Two strictly correlated electrons in a dot of 7 squares

In the continuous plane, the density ρ is constant on unit squares, listed with their lowest corners: A (2,0) 0.35, B (3,0) 0.15, C (0,1) 0.05, D (1,1) 0.35, E (2,1) 0.6, F (3,1) 0.25, G (2,2) 0.25. Pairs at distance d repel with w = 1/d. V is the least mean repulsion of any plan, a joint distribution of the 2 positions with density ρ.

Bounds on V are rounded outwards (lower ones down, upper ones up). Gaps come from the printed numbers.

With ∫rρ = (4.95, 2.75) and ∫r²ρ ≈ 18.033, the mean d² of a pair is at most about 2(18.033 − 32.065/2) = 4.001, which would need a fixed centre of mass. As w is falling and convex in d², V ≥ 0.499.

A plan on cell centres becomes a continuous one, with the same distances, when all particles slide together across their cells. This one gives V ≤ 0.732:
probability | cells | d² | repulsion, rounded
0.2 | AE | 1 | 1.000
0.15 | AG | 4 | 0.500
0.15 | BE | 2 | 0.707
0.05 | CE | 4 | 0.500
0.1 | DE | 1 | 1.000
0.25 | DF | 4 | 0.500
0.1 | EG | 1 | 1.000

For a lower bound, take any plan and round each coordinate up or down at random, independently and without bias, to a mesh of spacing h. That adds a variance of h²/6 on average, so if w″ ≤ κ the repulsion rises by at most κh²/6 for each pair and axis, or κh²/3 in all. Lowering 1/d to (3c² − d²)/(2c³) for d < c makes κ = 2/c³. Whatever the plan, each cell's weight goes equally to its corners, giving node occupations m. So for any potential u on the nodes, the rounded plan costs at least the mesh bound, Σmu + min(repulsion − Σu), minimized over all their configurations. For h = 1 and c = 1.9, with an optimal u rounded:
y = 0, x = 2, 3, 4: m = 0.0875, 0.125, 0.0375; u = 0.184, 0.131, 0.037
y = 1, x = 0, 1, 2, 3, 4: m = 0.0125, 0.1, 0.325, 0.3375, 0.1; u = 0.017, 0.184, 0.38, 0.327, 0.131
y = 2, x = 0, 1, 2, 3, 4: m = 0.0125, 0.1, 0.3, 0.275, 0.0625; u = 0, 0.131, 0.327, 0.275, 0.078
y = 3, x = 2, 3: m = 0.0625, 0.0625; u = 0.131, 0.078
Rounded down, Σmu is 0.5042 and the minimum is −0.0118, with particles at (2, 0) and (3, 2).

Finer meshes, with upper bounds from sliding plans across cells of side h (the best of which stands for V in gap/V), give
h | nodes | c | mesh bound | κh²/3, rounded up | V ≥ | V ≤ | gap/V | time
1 | 15 | 1.9 | 0.492 | 0.098 | 0.394 | 0.732 | 60% | 0.02 s
1/2 | 43 | 1.7 | 0.539 | 0.034 | 0.505 | 0.588 | 15% | 0.02 s
1/3 | 85 | 1.7 | 0.547 | 0.016 | 0.531 | 0.574 | 7.6% | 0.03 s
1/4 | 141 | 1.7 | 0.5505 | 0.0085 | 0.5420 | 0.5689 | 4.8% | 0.06 s
1/6 | 295 | 1.7 | 0.5522 | 0.0038 | 0.5484 | 0.5658 | 3.1% | 0.2 s
1/8 | 505 | 1.7 | 0.5529 | 0.0022 | 0.5507 | 0.5647 | 2.5% | 0.5 s

Averages over the finest plan (uncertified):
one electron in | its partner's position | distance
A, around (2.5, 0.5) | (2.5, 2.1) | 1.7
B, around (3.5, 0.5) | (2.1, 1.7) | 1.8
C, around (0.5, 1.5) | (2.6, 1.4) | 2.1
D, around (1.5, 1.5) | (3.1, 1.3) | 1.8
E, around (2.5, 1.5) | (2.4, 1.2) | 1.8
F, around (3.5, 1.5) | (1.8, 1.3) | 1.8
G, around (2.5, 2.5) | (2.5, 0.8) | 1.8